One electron on the bare nuclei of C₃H₄OSi (SMILES C#CC(=O)[SiH3])

The 9 nuclei of C₃H₄OSi are fixed by this idealized Z-matrix, in bohr and degrees:
C1
C2 C1 2.25
C3 C2 2.7 C1 180
O4 C3 2.3 C2 121
Si5 C3 3.5 C2 118 O4 180
H6 C1 2 C2 180
H7 Si5 2.8 C3 112 C2 −60
H8 Si5 2.8 C3 114 C2 180
H9 Si5 2.8 C3 112 C2 60
One nonrelativistic electron in ℝ³ has H = −½Δ − Σ Zᵢ/rᵢ in atomic units. We enclose the deepest levels of this ion, C₃H₄OSi⁴³⁺.

Bounds are rounded outwards (lower ones down, upper ones up). Percentages come from the printed numbers.

Near a nucleus Z, the other 8 attract by Φ + U₁ + U₂ + …, where the multipole Uₗ has the angular mean square (Mₗrˡ)²/(2l+1), so M₁ is the field. Its 1s level should be near e = −Z²/2 − Φ. Distances are shown rounded, but all sums use them unrounded.
O4: Φ = 6/6.44 + 6/4.36 + 6/2.3 + 14/5.08 + 1/8.37 + 2×1/6.97 + 1/5.85 ≈ 8.249, so e ≈ −40.249. The fields, 1.1 from C3, 0.54 from Si5, 0.32 from C2, 0.14 from C1 and 4 more, combine to M₁ = 2.01; M₂ = 0.600 and M₃ = 0.221.
Si5: Φ = 6/7.28 + 6/5.33 + 6/3.5 + 8/5.08 + 1/9.13 + 3×1/2.8 ≈ 6.419, so e ≈ −104.419. The fields, 0.49 from C3, 0.31 from O4, 0.21 from C2, 0.13 from H7 and 4 more, combine to M₁ = 0.918; M₂ = 0.186 and M₃ = 0.078.

Cutting space into disjoint balls and their exterior, with Neumann conditions, lowers every level. For a nucleus alone in a ball of radius d, the slopes of hydrogen's regular s and p solutions at Zd give floors, in units of Z²: Si (d = 1) has its first two levels above −0.501×196 and −0.127×196; O (d = 1) has its first two levels above −0.501×64 and −0.159×64; C (d = 0.7) has no level under −0.522×36; H (d = 0.6) has no level under −2.557. In C3's ball the others attract by at most Σ Z/(distance − 0.7) ≈ 6/4.25 + 6/2 + 8/1.6 + 14/2.8 + 1/6.25 + 2×1/4.54 + 1/4.60, which rounds up to 15.3. The exterior's potential is harmonic, so it is lowest on some ball's surface. For each ball, here are that attraction, the floors under its first two levels, and the floor under the potential on its surface.
ball | others | first | second | surface
C1 | 10.0 | −28.8 | – | −18.6
C2 | 12.9 | −31.7 | – | −21.5
C3 | 15.3 | −34.1 | – | −23.9
O4 | 11.7 | −43.8 | −21.9 | −19.7
Si5 | 8.5 | −106.7 | −33.4 | −22.5
H7 (the worst H) | 11.5 | −14.1 | – | −13.2
So at most 2 levels lie under ρ = −34.1, set by C3's first level, and the ground energy is at least −106.7, against −968 for the united atom. The balls tried give no ρ a full hartree above the 1s levels of C, so those aren't enclosed.

With that count, Temple's lower bound lies about σ²/(−34.1 − e) under the energy of a trial function with variance σ². A plain 1s has σ² ≈ M₁²/Z² + 9M₂²/2Z⁴ + 45M₃²/Z⁶. The factor 1 + Σ Uₗ(1/(lZ²) + r/((l+1)Z)), over l ≤ L, cancels those multipoles and gains about 9M₁²/4Z⁴ + 15M₂²/2Z⁶ + 525M₃²/8Z⁸.
O4: σ² ≈ 2.01²/64 + 0.600²/910 + 0.221²/5825 ≈ 0.064, and with every remainder bounded it is at most 0.064, costing 0.064/6.15 = 0.010. Polarizing gains 0.0022 + 1.0×10⁻⁵ + 1.9×10⁻⁷, and leaves σ² ≤ 0.00061, 5.3×10⁻⁵, 4.0×10⁻⁵ for L = 1, 2, 3.
Si5: σ² ≈ 0.918²/196 + 0.186²/8537 + 0.078²/167323 ≈ 0.0043, and with every remainder bounded it is at most 0.0043, costing 0.0043/70.3 = 6.1×10⁻⁵. Polarizing gains 4.9×10⁻⁵ + 3.4×10⁻⁸ + 2.7×10⁻¹⁰, and leaves σ² ≤ 4.5×10⁻⁶, 5.7×10⁻⁸, 1.8×10⁻⁸ for L = 1, 2, 3.

Lehmann's method treats the 2 functions together: if (H−λ)(H−ρ) is negative on the span of m of them, m levels lie between λ and ρ. Terms between sites are bounded by Cauchy–Schwarz. This and Ritz's upper bounds take 0.2 s of interval arithmetic. The table has each level's enclosure without polarization, its widths before rounding as L grows, and the best enclosure.
level | near | L=0 | widths at L=1, 2, 3 | best | width/Φ
1 | Si5 | [−104.418934, −104.418871] | 6×10⁻⁸, 8×10⁻¹⁰, 2×10⁻¹⁰ | [−104.418921030, −104.418921029] | 2×10⁻⁸%
2 | O4 | [−40.260, −40.248] | 0.0001, 8×10⁻⁶, 6×10⁻⁶ | [−40.251124, −40.251117] | 8×10⁻⁵%

To more digits O4's e is in [−40.2488872, −40.2488871], so level 2 lies between 0.00222 and 0.00224 below it. The balls' −106.7 was 2.2% too low.